Sobolev-type inequalities for a sextic potential in five dimensions

(a) A particle in five dimensions has H = −∇² + V with V = 2r⁶ (ħ²/2m = 1). E₀ is its lowest energy. Bound E₀ from below by integrals over the classically allowed region.
(b) E₀ is its lowest energy with angular momentum ℓ = 2. The rest is as in (a).
(c) E₀ is its lowest energy with angular momentum ℓ = 3. The rest is as in (a).

Bounds are rounded outwards (lower ones down, upper ones up), and integrals are rounded up. Gaps and percentages come from the rounded numbers as printed.

(a) The ground state has no node, so work among radial states. Here ∇²ψ = ψ″ + 4ψ′/r, with weight r⁴.

On the line, a well −v binds with energy at most κ², where κ^(2p − 1) = Cₚ∫vᵖ, C₁ = 1/2, C₂ = 3/16 and C₃ = 5/36 (Keller's sharp form of Sobolev's inequality). In the variable ln r, H ≥ μ says that the well r²(μ − V) binds with κ ≤ 3/2. V increases, so for μ = V(R) it is enough that Cₚ∫r^(2p − 1)(μ − V)ᵖ dr over (0, R) is at most (3/2)^(2p − 1).

With r = Rs, μ − V = a(1 − s⁶), where a = 2R⁶. Let Iₚ = ∫r^(2p − 1)(μ − V)ᵖ over (0, R).

I₁ = R²(3a/8) = 3R⁸/4. At R = 1.18 that is at most 2.82, within the allowed 3, so E₀ ≥ 2·1.18⁶ > 5.39.

I₂ = R⁴(9a²/80) = 9R¹⁶/20. At R = 1.255 that is at most 17.05, within the allowed 18, so E₀ ≥ 2·1.255⁶ > 7.81.

I₃ = R⁶(a³/24) = R²⁴/3. At R = 1.23 that is at most 47.93, within the allowed 2187/40, so E₀ ≥ 2·1.23⁶ > 6.92.

Upper bound. The mean energy of any trial state is at least E₀. The state ψ = e^(−ar²/2) has ⟨rⁿ⁺²⟩/⟨rⁿ⟩ = (n + 5)/(2a), and kinetic energy 5a/2. So ⟨H⟩ = 5a/2 + 315/(4a³), which has a minimum near a = 3.12, and a = 3 gives E₀ ≤ 15/2 + 35/12 = 125/12 < 10.42.

A more flexible state does better. Take ψ = (1 + 9r²/4)φ with φ = e^(−9r²/4), so that ψ′/φ = −81r³/8. Averaging over the normalized φ², ⟨rⁿ⁺²⟩/⟨rⁿ⟩ = (n + 5)/9, so ⟨r²⟩ = 5/9, ⟨r⁴⟩ = 35/81, ⟨r⁶⟩ = 35/81, ⟨r⁸⟩ = 385/729 and ⟨r¹⁰⟩ = 5005/6561. Then
  norm = ⟨81r⁴/16 + 9r²/2 + 1⟩ = 35/16 + 5/2 + 1 = 91/16
  kinetic = ⟨6561r⁶/64⟩ = 2835/64
  potential = ⟨81r¹⁰/8 + 9r⁸ + 2r⁶⟩ = 5005/648 + 385/81 + 70/81 = 8645/648
and E₀ ≤ (2835/64 + 8645/648)/(91/16) = 42685/4212 < 10.14.

So 7.81 ≤ E₀ ≤ 10.14, a gap of 23% of the zero-point energy. Numerically (uncertified) E₀ ≈ 10.067. On the same scale the lower bounds 5.39, 7.81 and 6.92 miss it by 46%, 22% and 31%, and the upper bounds 10.42 and 10.14 by 3.5% and 0.73%.

(b) Writing ψ = r²Yf(r), with Y a spherical harmonic, makes f a radial function in 9 dimensions, with ∇²f = f″ + 8f′/r and weight r⁸.

In the variable ln r, H ≥ μ says that the well r²(μ − V) binds with κ ≤ 7/2. V increases, so for μ = V(R) it is enough that Cₚ∫r^(2p − 1)(μ − V)ᵖ dr over (0, R) is at most (7/2)^(2p − 1).

With r = Rs, μ − V = a(1 − s⁶), where a = 2R⁶.

I₁ = R²(3a/8) = 3R⁸/4. At R = 1.3 that is at most 6.118, within the allowed 7, so E₀ ≥ 2·1.3⁶ > 9.65.

I₂ = R⁴(9a²/80) = 9R¹⁶/20. At R = 1.475 that is at most 225.9, within the allowed 686/3, so E₀ ≥ 2·1.475⁶ > 20.59.

I₃ = R⁶(a³/24) = R²⁴/3. At R = 1.475 that is at most 3749, within the allowed 151263/40, so E₀ ≥ 2·1.475⁶ > 20.59.

Upper bound. The state f = e^(−ar²/2) has ⟨rⁿ⁺²⟩/⟨rⁿ⟩ = (n + 9)/(2a), and kinetic energy 9a/2. So ⟨H⟩ = 9a/2 + 1287/(4a³), which has a minimum near a = 3.83, and a = 4 gives E₀ ≤ 18 + 1287/256 = 5895/256 < 23.03.

A more flexible state does better. Take f = (1 + 10r²/3)φ with φ = e^(−5r²/2), so that f′/φ = 5r/3 − 50r³/3. Averaging over the normalized φ², ⟨rⁿ⁺²⟩/⟨rⁿ⟩ = (n + 9)/10, so ⟨r²⟩ = 9/10, ⟨r⁴⟩ = 99/100, ⟨r⁶⟩ = 1287/1000, ⟨r⁸⟩ = 3861/2000 and ⟨r¹⁰⟩ = 65637/20000. Then
  norm = ⟨100r⁴/9 + 20r²/3 + 1⟩ = 11 + 6 + 1 = 18
  kinetic = ⟨2500r⁶/9 − 500r⁴/9 + 25r²/9⟩ = 715/2 − 55 + 5/2 = 305
  potential = ⟨200r¹⁰/9 + 40r⁸/3 + 2r⁶⟩ = 7293/100 + 1287/50 + 1287/500 = 25311/250
and E₀ ≤ (305 + 25311/250)/18 = 101561/4500 < 22.57.

So 20.59 ≤ E₀ ≤ 22.57, a gap of 8.8% of the height above the bottom of the well. Numerically (uncertified) E₀ ≈ 22.479. On the same scale the lower bounds 9.65, 20.59 and 20.59 miss it by 57%, 8.4% and 8.4%, and the upper bounds 23.03 and 22.57 by 2.5% and 0.40%.

(c) Writing ψ = r³Yf(r), with Y a spherical harmonic, makes f a radial function in 11 dimensions, with ∇²f = f″ + 10f′/r and weight r¹⁰.

In the variable ln r, H ≥ μ says that the well r²(μ − V) binds with κ ≤ 9/2. V increases, so for μ = V(R) it is enough that Cₚ∫r^(2p − 1)(μ − V)ᵖ dr over (0, R) is at most (9/2)^(2p − 1).

With r = Rs, μ − V = a(1 − s⁶), where a = 2R⁶.

I₁ = R²(3a/8) = 3R⁸/4. At R = 1.35 that is at most 8.275, within the allowed 9, so E₀ ≥ 2·1.35⁶ > 12.10.

I₂ = R⁴(9a²/80) = 9R¹⁶/20. At R = 1.545 that is at most 474.4, within the allowed 486, so E₀ ≥ 2·1.545⁶ > 27.20.

I₃ = R⁶(a³/24) = R²⁴/3. At R = 1.554 that is at most 13114, within the allowed 531441/40, so E₀ ≥ 2·1.554⁶ > 28.16.

Upper bound. Take f = φ = r^(3/2) e^(−5r²/2), so that f′/φ = 3/(2r) − 5r. Averaging over the normalized φ², ⟨rⁿ⁺²⟩/⟨rⁿ⟩ = (n + 14)/10, so ⟨1/r²⟩ = 5/6, ⟨r²⟩ = 7/5 and ⟨r⁶⟩ = 504/125. Then
  kinetic = ⟨25r² − 15 + 9/(4r²)⟩ = 35 − 15 + 15/8 = 175/8
  potential = ⟨2r⁶⟩ = 1008/125
and E₀ ≤ 175/8 + 1008/125 = 29939/1000 < 29.94.

So 28.16 ≤ E₀ ≤ 29.94, a gap of 6.0% of the height above the bottom of the well. Numerically (uncertified) E₀ ≈ 29.780. On the same scale the lower bounds 12.10, 27.20 and 28.16 miss it by 59%, 8.7% and 5.4%, and the upper by 0.54%.